Local energies of the spin-1 Ising asymmetric sawtooth chain with single-ion anisotropy and a field along x

Each cell n ∈ ℤ has spins aₙ and bₙ of length 1 (ħ = 1), and

H = Σₙ [−aᶻₙbᶻₙ − 1.5 bᶻₙaᶻₙ₊₁ − 0.5 aᶻₙaᶻₙ₊₁ − (aᶻₙ)² − (bᶻₙ)² − 2 (aˣₙ + bˣₙ)].

Bound the ground-state energy per cell, e, by Barta's inequality with Jastrow functions.

Bounds are rounded outwards (lower ones down, upper ones and ⟨H⟩ up), but values after ≈ are rounded to the nearest. Gaps come from the printed bounds.

No off-diagonal element in the z basis is positive. The ground state is then nonnegative, so for any ψ > 0, e is an average of the local energy Hψ/ψ per cell over configurations, and at least its minimum. For spins of length s and z component m, put ψ = φ Π √binomial(2s, s + m). A step from m to m ± 1 then contributes s ∓ m in place of a square root. A pattern lists the sites in the order a₁, b₁, a₂, … and repeats. In patterns, +, 0 and − are m = 1, 0 and −1.

For φ = 1 the local energy is −9 on ++, −5.5 on +0, −4 on +−, −5 on 0+, −7.25 on +++0 and −6.75 on ++0+, and a search of all patterns finds nothing lower than −9.

For φ = Πₙ u^((aᶻₙ)² + (bᶻₙ)²), lowering aᶻₙ multiplies φ by u^(−2aᶻₙ + 1); lowering bᶻₙ, by u^(−2bᶻₙ + 1) (with the values before the move).

pattern | local energy | at u = 7/4
++ | −5 − 4u⁻¹ | −7.2857
+0 | −1.5 − 2(u⁻¹ + u) | −6.1429
+− | −4u⁻¹ | −2.2857
0+ | −1 − 2(u⁻¹ + u) | −5.6429
00 | −4u | −7.0000
+++0 | −3.25 − 3u⁻¹ − u | −6.7143

Each piece of the local energy depends on at most three consecutive spins, so a configuration is a path through overlapping words, and the lowest is a cycle. The table shows a few, including the lowest from a search of them all, the pattern ++, so e ≥ −51/7 ≈ −7.2857.

For φ = Πₙ u^((aᶻₙ)²) v^(aᶻₙbᶻₙ + bᶻₙaᶻₙ₊₁) w^((bᶻₙ)²), lowering aᶻₙ multiplies φ by u^(−2aᶻₙ + 1) v^(−bᶻₙ₋₁ − bᶻₙ); lowering bᶻₙ, by v^(−aᶻₙ − aᶻₙ₊₁) w^(−2bᶻₙ + 1).

pattern | local energy | at u = 3/2, v = 10/7, w = 7/5
++ | −5 − 2(u⁻¹v⁻² + v⁻²w⁻¹) | −6.3533
+0 | −1.5 − 2u⁻¹ − v⁻²w − v²w | −6.3765
+− | −2(u⁻¹v² + v²w⁻¹) | −5.6365
0+ | −1 − 2w⁻¹ − uv⁻² − uv² | −6.2248
+++0 | −3.25 − 2u⁻¹v⁻¹ − v⁻²w⁻¹ − 0.5(v⁻²w + v²w) | −6.3049

With words of three spins, the search finds no cycle below the pattern +0, so e ≥ −6.3765.

A matrix-product state of bond dimension 16 gives e ≤ −6.028. Each row below optimizes one factor for every product of z components of its type and of even degree. Distances count places in the order above. The factors printed above were simplified, so a row of the same type can do better. A gap is the distance to −6.028 as a fraction of that bound's depth below the infinite-temperature energy of −4/3.

products | factors | e ≥ | gap | some lowest patterns | ⟨H⟩ in ψ | time
one site | 2 | −7.217 | 25% | ++, 00 | −4.921 | 0.01 s
pairs, distance ≤ 1 | 4 | −6.336 | 6.6% | ++, +0, 0+ | −5.647 | 0.01 s
pairs, distance ≤ 2 | 6 | −6.197 | 3.6% | ++, +++0, ++0++0 | −5.776 | 0.02 s
pairs, distance ≤ 3 | 8 | −6.180 | 3.2% | ++, −−, +++0 | −5.794 | 0.08 s
pairs, distance ≤ 4 | 10 | −6.170 | 3.0% | ++, −−, +++−−− | not computed | 0.4 s
degree ≤ 4, distance ≤ 1 | 6 | −6.285 | 5.5% | ++, +0, +− | −5.669 | 0.02 s
degree ≤ 4, distance ≤ 2 | 16 | −6.092 | 1.4% | ++, +0, −− | −5.857 | 0.1 s

So local energies and that state give −6.092 ≤ e ≤ −6.028. The lower bound comes from the optimized factors of the row “degree ≤ 4, distance ≤ 2”, by a separate certificate that is not printed. For comparison, locally translation-invariant density matrices on four spins give e ≥ −6.051 (0.06 s), a gap of 0.023, which is 2.8 times narrower than the 0.064 of local energies. Altogether, with those density matrices, −6.051 ≤ e ≤ −6.028.